Width of the third band of the optical superlattice 6 cos 2x − 15 cos 10x

An atom on the infinite line has H = −d²/dx² + V with V = 6 cos 2x − 15 cos 10x, of period π, in recoil units. Bound the width of band 3, counting the lowest as 1.

Bounds are rounded outwards (lower ones down, upper ones up). Percentages, and bounds on the width for this V, come from the printed numbers.

V is even, so by Floquet theory gap n lies between the levels aₙ and bₙ that grow out of cos nx and sin nx. Band 3 runs from max(a₂, b₂) to min(a₃, b₃), and bounding all four as below shows that these are a₂ and a₃. Subdividing the period proves V ≥ v = −19.9, against −21 from the amplitudes alone.

a₂ is the second level among 1, cos 2x, cos 4x, …, where
V × 1 = 6 cos 2x − 15 cos 10x
V cos 2x = 3 + 3 cos 4x − 7.5 cos 8x − 7.5 cos 12x
V cos 4x = 3 cos 2x − 4.5 cos 6x − 7.5 cos 14x
V cos 6x = −4.5 cos 4x + 3 cos 8x − 7.5 cos 16x
V cos 8x = −7.5 cos 2x + 3 cos 6x + 3 cos 10x − 7.5 cos 18x
Twice the mean of f(H − E)g, for f and g up to cos 8x, is the matrix

  [−2E, 6, 0, 0, 0]
  [6, 4 − E, 3, 0, −7.5]
  [0, 3, 16 − E, −4.5, 0]
  [0, 0, −4.5, 36 − E, 3]
  [0, −7.5, 0, 3, 64 − E]

At E = 5.5 its pivots in Gaussian elimination (exact in sign) are −11.0, 1.77, 5.42, 26.8 and −9.78. As two are negative, min–max gives a₂ < 5.5. On the omitted waves H − E ≥ q² + v − E, where q ≥ 10 is the wave number. So the Schur complement is at least the matrix minus Σ uuᵀ/(q² + v − E), with u each wave's column of couplings. For the lower bound take E = 4.6:

omitted | u | denominator
cos 10x | (−15, 0, 0, 0, 3) | 100 − 19.9 − 4.6 = 75.5
cos 12x | (0, −7.5, 0, 0, 0) | 144 − 19.9 − 4.6 = 119.5
cos 14x | (0, 0, −7.5, 0, 0) | 196 − 19.9 − 4.6 = 171.5
cos 16x | (0, 0, 0, −7.5, 0) | 256 − 19.9 − 4.6 = 231.5
cos 18x | (0, 0, 0, 0, −7.5) | 324 − 19.9 − 4.6 = 299.5

The entries that change are
(1, 1): −9.2 − 225/75.5 ≈ −12.18013
(1, 5): 0 + 45/75.5 ≈ 0.59603
(2, 2): −0.6 − 56.25/119.5 ≈ −1.07071
(3, 3): 11.4 − 56.25/171.5 ≈ 11.07201
(4, 4): 31.4 − 56.25/231.5 ≈ 31.15702
(5, 5): 59.4 − 9/75.5 − 56.25/299.5 ≈ 59.09298

The pivots become −12.2, 1.88, 6.30, 27.9 and 6.19. As only one is negative, a₂ ≥ 4.6.

a₃ is the second level among cos x, cos 3x, cos 5x, …, where
V cos x = 3 cos x + 3 cos 3x − 7.5 cos 9x − 7.5 cos 11x
V cos 3x = 3 cos x + 3 cos 5x − 7.5 cos 7x − 7.5 cos 13x
V cos 5x = 3 cos 3x − 7.5 cos 5x + 3 cos 7x − 7.5 cos 15x
V cos 7x = −7.5 cos 3x + 3 cos 5x + 3 cos 9x − 7.5 cos 17x
V cos 9x = −7.5 cos x + 3 cos 7x + 3 cos 11x − 7.5 cos 19x
Up to cos 9x the matrix is

  [4 − E, 3, 0, 0, −7.5]
  [3, 9 − E, 3, −7.5, 0]
  [0, 3, 17.5 − E, 3, 0]
  [0, −7.5, 3, 49 − E, 3]
  [−7.5, 0, 0, 3, 81 − E]

At E = 8.2 its pivots are −4.20, 2.94, 6.24, 3.53 and −41.3. As two are negative, a₃ < 8.2. For the lower bound take E = 7.7:

omitted | u | denominator
cos 11x | (−7.5, 0, 0, 0, 3) | 121 − 19.9 − 7.7 = 93.4
cos 13x | (0, −7.5, 0, 0, 0) | 169 − 19.9 − 7.7 = 141.4
cos 15x | (0, 0, −7.5, 0, 0) | 225 − 19.9 − 7.7 = 197.4
cos 17x | (0, 0, 0, −7.5, 0) | 289 − 19.9 − 7.7 = 261.4
cos 19x | (0, 0, 0, 0, −7.5) | 361 − 19.9 − 7.7 = 333.4

The entries that change are
(1, 1): −3.7 − 56.25/93.4 ≈ −4.3022
(1, 5): −7.5 + 22.5/93.4 ≈ −7.2591
(2, 2): 1.3 − 56.25/141.4 ≈ 0.9022
(3, 3): 9.8 − 56.25/197.4 ≈ 9.5150
(4, 4): 41.3 − 56.25/261.4 ≈ 41.0848
(5, 5): 73.3 − 9/93.4 − 56.25/333.4 ≈ 73.0349

The pivots become −4.30, 2.99, 6.51, 5.31 and 12.7. As only one is negative, a₃ ≥ 7.7.

So 2.2 ≤ a₃ − a₂ ≤ 3.6. With other numbers of waves in each sector:

waves | a₂ | a₃ | uncertainty/width | time
2 | [−4, 7] | [3.9, 10.5] | 591% | 3 ms
3 | [4.2, 6.1] | [6.6, 9.6] | 165% | 3 ms
4 | [4.3, 6.1] | [7.66, 8.31] | 82% | 2 ms
5 | [4.66, 5.42] | [7.72, 8.15] | 40% | 2 ms
6 | [4.77, 5.07] | [7.75, 8.04] | 20% | 2 ms
7 | [4.806, 4.830] | [7.784, 7.820] | 2.0% | 2 ms
8 | [4.8089, 4.8119] | [7.7867, 7.7935] | 0.33% | 2 ms
9 | [4.8089, 4.8116] | [7.78716, 7.78774] | 0.11% | 3 ms
10 | [4.80907, 4.80979] | [7.78718, 7.78748] | 0.034% | 3 ms
11 | [4.80909, 4.80932] | [7.78719, 7.78736] | 0.013% | 3 ms
12 | [4.809107, 4.809119] | [7.787197, 7.787212] | 0.00091% | 4 ms

The width therefore lies in [2.978078, 2.978105], about 60% of the free value 9 − 4. Against a₃ ≈ 7.7872, the upper bound from five waves, 8.1469, is 0.3597 too high and the lower one, 7.7257, is 0.0615 too low. Using the smallest denominator throughout would leave it 0.2315 too low. Aronszajn's projection of V − v on the same waves leaves it 0.0503 too low.

A band's Wannier function is centred on x = 0 if its two edges have the same parity, and on π/2 otherwise (Kohn, Zak). Certified with up to 24 waves, and rounded outwards:

band | bottom | top | centre
1 | a₀ ≥ −4.006 | b₁ ≤ −3.963 | π/2
2 | a₁ ≥ 1.173 | b₂ ≤ 1.782 | π/2
3 | a₂ ≥ 4.809 | a₃ ≤ 7.788 | 0
4 | b₃ ≥ 7.863 | b₄ ≤ 12.072 | 0
5 | a₄ ≥ 15.488 | a₅ ≤ 18.223 | 0

Changing one amplitude:

amplitude of cos 10x | width of band 3
15 | [2.40, 2.41]
0 | [3.17, 3.18]
−7.5 | [3.22, 3.23]
−15 | [2.97, 2.98]
−30 | [1.75, 1.76]
−45 | [0.825, 0.826]